Error bounds on the dipole moment μ_y of triplet HGeCl

HGeCl lies in the yz plane, with z pointing from Ge to Cl and H on the +y side. It has Ge–H = 1.57 Å, Ge–Cl = 2.19 Å and ∠HGeCl = 115°. Ĥ is the Coulomb Hamiltonian of 12 electrons (38 more are frozen) in 9 orbitals: 15a′² 16a′² 17a′² 6a″² 18a′² 19a′¹ 7a″¹ of Hartree–Fock (ROHF) in cc-pVDZ, and the 2 virtual combinations closest to the STO-3G space. Its rounded integrals define a finite-basis problem, not the continuum one. Energies are in mEh, with totals counted from E(ROHF) = −2535.393 Eh. The spin-averaged Fock levels are 15a′ −1078 (91% on Cl), 16a′ −667 (54% on Ge), 17a′ −509 (55% on Cl), 6a″ −469 (97% on Cl), 18a′ −464 (94% on Cl), 19a′ −220 (80% on Ge), 7a″ −109 (96% on Ge), 20a′ 234 (70% on Ge) and 21a′ 389 (58% on Ge). Percentages are uncertified weights of orbitals on atoms and, below, of vectors in excitations i → a of the ROHF determinant (only the largest are listed).

ψ is the lowest of 1722 ³A″ states (in Cs), and A is the dipole moment μ_y, Σqy over all charges q, about the centre of nuclear charge (in D). Operators are projected on these states. Atomic orbitals are the valence STO-3G functions, projected on the active orbitals and Löwdin-orthogonalized. Enclose ⟨A⟩ in ψ from the means E, a and standard deviations σ, Δ of Ĥ, A in trial states φ: configuration interaction truncated by excitation rank. A sharp floor under the second level may be used. Bounds are rounded outwards. Widths are taken from the printed bounds; other table entries, intermediate steps and diagnostics use unrounded values.

As an exception, ratios quoted in the text come from the printed numbers. Bounds on sin θ and the margin after ± are rounded up, and the worst-case cos θ down.

The one-electron matrix of A has the rounded eigenvalues −6.97, −2.75, −2.26, 0.13 (×2), 0.3, 0.33, 2.55, 3.6, and the frozen electrons add 5.16. Filling the unrounded ones from either end with 7 up spins and 5 down spins gives A₋ = −17.7 ≤ A ≤ A₊ = 16.9. Shell by shell, ROHF gives 5.162 (frozen electrons) + 2×0.126 (15a′) − 2×2.516 (16a′) − 2×1.470 (17a′) + 2×0.136 (6a″) + 2×0.092 (18a′) + 1.679 (19a′) + 0.302 (7a″) ≈ −0.12. The determinant's Δ² = 2×1.91² (17a′ → 21a′) + 2.52² (19a′ → 21a′) + 2.37² (16a′ → 19a′) + 0.837² (17a′ → 19a′) + 2×0.567² (16a′ → 21a′) + 0.597² (18a′ → 19a′) + … ≈ 4.68², and its σ² = 177² is 10% 16a′² → 21a′², 8.7% 16a′² → 20a′² and 8.0% 16a′ 17a′ → 21a′². The second ³A″ level (81% 18a′ → 19a′), rounded down, is β = 145. A verified Cholesky factorization of Ĥ − β plus a rank-one term proves that only ψ lies below it (this step needs the whole matrix, and is not timed below).

Write ψ = φ cos θ + χ sin θ, with χ ⊥ φ. Any admixture of levels above β adds to the spread of φ's energy, so (Temple, Eckart) tan θ ≤ σ/(β − E), which for CISD is 38.64/(145 + 29.4): at worst, sin θ = 0.2164 and cos θ = 0.9763. If B ⪰ 0 has mean b in φ, Cauchy–Schwarz gives ⟨B⟩ ≥ ⟨ψ|B|φ⟩²/b ≥ (b cos θ − Δ sin θ)²/b for a positive bracket (Weinhold). Here a = −0.04 and Δ = 4.266. For B = A + 17.7 the bracket is 17.66×0.9763 − 4.266×0.2164 = 16.32, so ⟨A⟩ ≥ −17.7 + 16.32²/17.66 ≈ −2.7. For B = 16.9 − A the bracket is 16.94×0.9763 − 4.266×0.2164 = 15.62, so ⟨A⟩ ≤ 16.9 − 15.62²/16.94 < 2.6. Without Δ, the bound a ± (A₊ − A₋) sin θ = −0.04 ± 7.49 is 2.8 times as wide.

The same steps for each trial state, with the milliseconds taken to find it, give:
φ | dimension | ms | E | σ | a | Δ | sin θ ≤ | lower | upper
ROHF | 1 | <0.1 | 0.0 | 177 | −0.12 | 4.68 | 0.774 | −14.5 | 13.9
CIS | 32 | 0.4 | −4.2 | 170 | −0.06 | 4.56 | 0.752 | −13.9 | 13.4
CISD | 250 | 6 | −29.4 | 38.6 | −0.04 | 4.27 | 0.217 | −2.7 | 2.6
CISDT | 824 | 69 | −30.0 | 21.7 | −0.04 | 4.25 | 0.124 | −1.4 | 1.3
CISDTQ | 1449 | 390 | −30.2 | 2.98 | −0.04 | 4.25 | 0.0171 | −0.19 | 0.12
CISDTQ5 | 1698 | 600 | −30.2 | 0.164 | −0.036 | 4.25 | 0.000937 | −0.045 | −0.028

The ROHF value, −0.1216, is first excluded by CISDTQ5, and that proves that correlation in this space raises ⟨A⟩ by 0.076 to 0.094 D. ⟨A⟩ is negative, as CISDTQ5 is the first to prove. The width at CISDTQ5 is 20% of 0.0854, the distance from ROHF's −0.1216 to the uncertified true −0.0362.

Diagonalization (uncertified) gives E₀ = −30.21 and ⟨A⟩ = −0.0362, and locates the slack. For some of the trial states, the table compares the bound on sin θ that an exact E₀ would allow with the true value, and then shows what the error χ is made of and how much it changes ⟨A⟩:
φ | E − E₀ | Eckart's √((E − E₀)/(β − E₀)) | true sin θ | χ | unsigned cosine of χ and (A − a)φ | linear term, sin 2θ ⟨χ, Aφ⟩ | ⟨A⟩ − a
CISD | 0.84 | 0.070 | 0.024 | 74% triples | 0.0024 | −0.00049 | 0.00037
CISDT | 0.21 | 0.035 | 0.0099 | 95% quadruples | 0.015 | 0.0012 | 0.0014
CISDTQ | 0.0030 | 0.0042 | 0.0010 | 97% 5-fold excitations | 0.0026 | −2.3×10⁻⁵ | −2.0×10⁻⁵

At CISDT, the bound on sin θ is 13 times the truth: it allows for an error only 175 above E₀, while the root-mean-square excitation is 2200. For CISDT, (A − a)φ is 97% singles and χ mainly quadruples, and taking the two as parallel overstates the linear term 67-fold.

With CISDTQ5's sin θ ≤ 0.000937, other observables are bounded too:
observable | range | ROHF | a | Δ | lower | upper
local spin of Ge, S² of the electrons in its valence atomic orbitals | [0, 6] | 2.2804 | 2.3525 | 1.60 | 2.3494 | 2.3555
valence s population of Ge, the number of electrons in that atomic orbital | [0, 2] | 1.4097 | 1.4388 | 0.599 | 1.4376 | 1.4400

Varying Ge–Cl, with new orbitals, CISDTQ5 gives:
Ge–Cl | β − E | σ | sin θ ≤ | range | a | Δ | lower | upper
1.90 Å | 211 | 0.302 | 0.00144 | [−17.7, 17.1] | −0.120 | 4.24 | −0.132 | −0.107
2.19 Å | 175 | 0.164 | 0.000937 | [−17.7, 16.9] | −0.036 | 4.25 | −0.045 | −0.028
2.60 Å | 101 | 0.0544 | 0.000541 | [−17.7, 16.7] | 0.0252 | 4.32 | 0.0205 | 0.0299
3.00 Å | 48 | 0.0436 | 0.000916 | [−17.8, 16.6] | 0.036 | 4.45 | 0.027 | 0.044

So ⟨A⟩ rises at each step up to 2.60 Å, and it has opposite signs at 2.19 Å and 2.60 Å.